Bounds on the charge dispersion of a superconducting island with Josephson energy cos φ

A superconducting island has H = 4(n − g)² + V in units of its charging energy e²/2C, with V = cos φ. The phase φ has period 2π, and n = −i d/dφ counts Cooper pairs, with no cut-off. The offset charge is g. Bound the charge dispersion, Δ, which is the ground energy at g = ½ minus that at g = 0.

Bounds, including derived ones, are rounded outwards (lower ones down, upper ones up). Percentages and the relative width of Δ's interval come from the printed numbers.

Gauging g away makes ψ periodic at g = 0 and antiperiodic at g = ½. Let E₀ be the lowest periodic level, and E₊ and E₋ the lowest even and odd antiperiodic ones, so that Δ = min(E₊, E₋) − E₀. In z = cos φ, V = z. Each of these states has the sign of a known function G, so μₜ = ∫zᵗ Gψ dφ are moments of a positive measure (Handy and Bessis). Write (H − E)Gh = GR, with primes for d/dz. Then ∫GRψ = 0 for h = zᵗ is their recursion, and their Hankel minors are nonnegative.
For E₀, with G = 1 and μ₀ = 1:
  R = (4z² − 4)h″ + 4zh′ + (z − E)h
  μₜ₊₁ + [4t² − E]μₜ − 4t(t − 1)μₜ₋₂ = 0
  μ₁ = E
  μ₂ = −4E + E²
  μ₃ = 8 + 64E − 20E² + E³
  μ₂ − μ₁² = −4E ≥ 0
For E₊, with G = cos(φ/2) and μ₀ = 1:
  R = (4z² − 4)h″ + (8z − 4)h′ + (z + 1 − E)h
  μₜ₊₁ + [(2t + 1)² − E]μₜ − 4tμₜ₋₁ − 4t(t − 1)μₜ₋₂ = 0
  μ₁ = −1 + E
  μ₂ = 13 − 10E + E²
  μ₃ = −325 + 271E − 35E² + E³
  μ₂ − μ₁² = 12 − 8E ≥ 0
For E₋, with G = sin(φ/2) and μ₀ = 1:
  R = (4z² − 4)h″ + (8z + 4)h′ + (z + 1 − E)h
  μₜ₊₁ + [(2t + 1)² − E]μₜ + 4tμₜ₋₁ − 4t(t − 1)μₜ₋₂ = 0
  μ₁ = −1 + E
  μ₂ = 5 − 10E + E²
  μ₃ = −109 + 247E − 35E² + E³
  μ₂ − μ₁² = 4 − 8E ≥ 0

An h with R > 0 contradicts this, and so excludes E. For G = 1 and E = −0.3,
  h = −z + 4.4
  h′ = −1
  h″ = 0
  R = −z² + 0.1z + 1.32
R is positive for −1 < z < 1. As h > 0 too, the local energy E + R/h exceeds E, and E₀ > −0.3 (Barta).
For G = 1 and E = −0.121,
  h = z³ − 40z² + 643z − 2622
  h′ = 3z² − 80z + 643
  h″ = 6z − 80
  R = z⁴ − 3.879z³ − 1.84z² + 3.803z + 2.738
R is positive for −1 < z < 1, with minimum 0.73 at z ≈ −0.661. Here h < 0, so the local energy E + R/h is below E, and E₀ < −0.121.
For G = sin(φ/2) and E = 0.4,
  h = −z + 8.8
  h′ = −1
  h″ = 0
  R = −z² + 0.2z + 1.28
R is positive for −1 < z < 1. Also h > 0, so E₋ > 0.4.
For G = sin(φ/2) and E = 0.51,
  h = z − 7.5
  h′ = 1
  h″ = 0
  R = z² + 0.99z + 0.325
R is positive for −1 < z < 1, with minimum 0.080 at z ≈ −0.495. Here h < 0, so the local energy E + R/h is below E, and E₋ < 0.51.
Together these prove 0.521 < E₋ − E₀ < 0.81. The table has the best bounds found as more moments are used, each with an exactly checked h. Diagonalization guides the search for E.

moments up to | E₀ | E₊ | E₋ | Δ | seconds
z⁴ | [−0.12182, −0.12171] | [1.466755, 1.466775] | [0.470645, 0.470661] | [0.592355, 0.592481] | 0.1

The last interval for Δ has a width of 2.1×10⁻⁴ times its midpoint. At g = ½ the ground state is odd about φ = 0 in this gauge, and the first excitation energy lies in [0.996094, 0.996130].

The same method gives Δ as the capacitance is scaled, with V and the unit of energy kept. The semiclassical estimate is 2ω exp(−S)/√(eπ), where ω is a well's harmonic quantum and S the action under the barrier at ω/2 above the minimum. It is not made where S ≤ 0.3.

factor | Δ | ω | S | estimate | against the nearer bound
0.5 | [1.546936, 1.546937] | — | — | — | —
1 | [0.592355, 0.592481] | 2.828 | 0.678 | 0.983 | 66% above
2 | [0.1724448, 0.1724449] | 2.000 | 1.694 | 0.252 | 46% above
3 | [0.06785111, 0.06785112] | 1.633 | 2.501 | 0.0916 | 35% above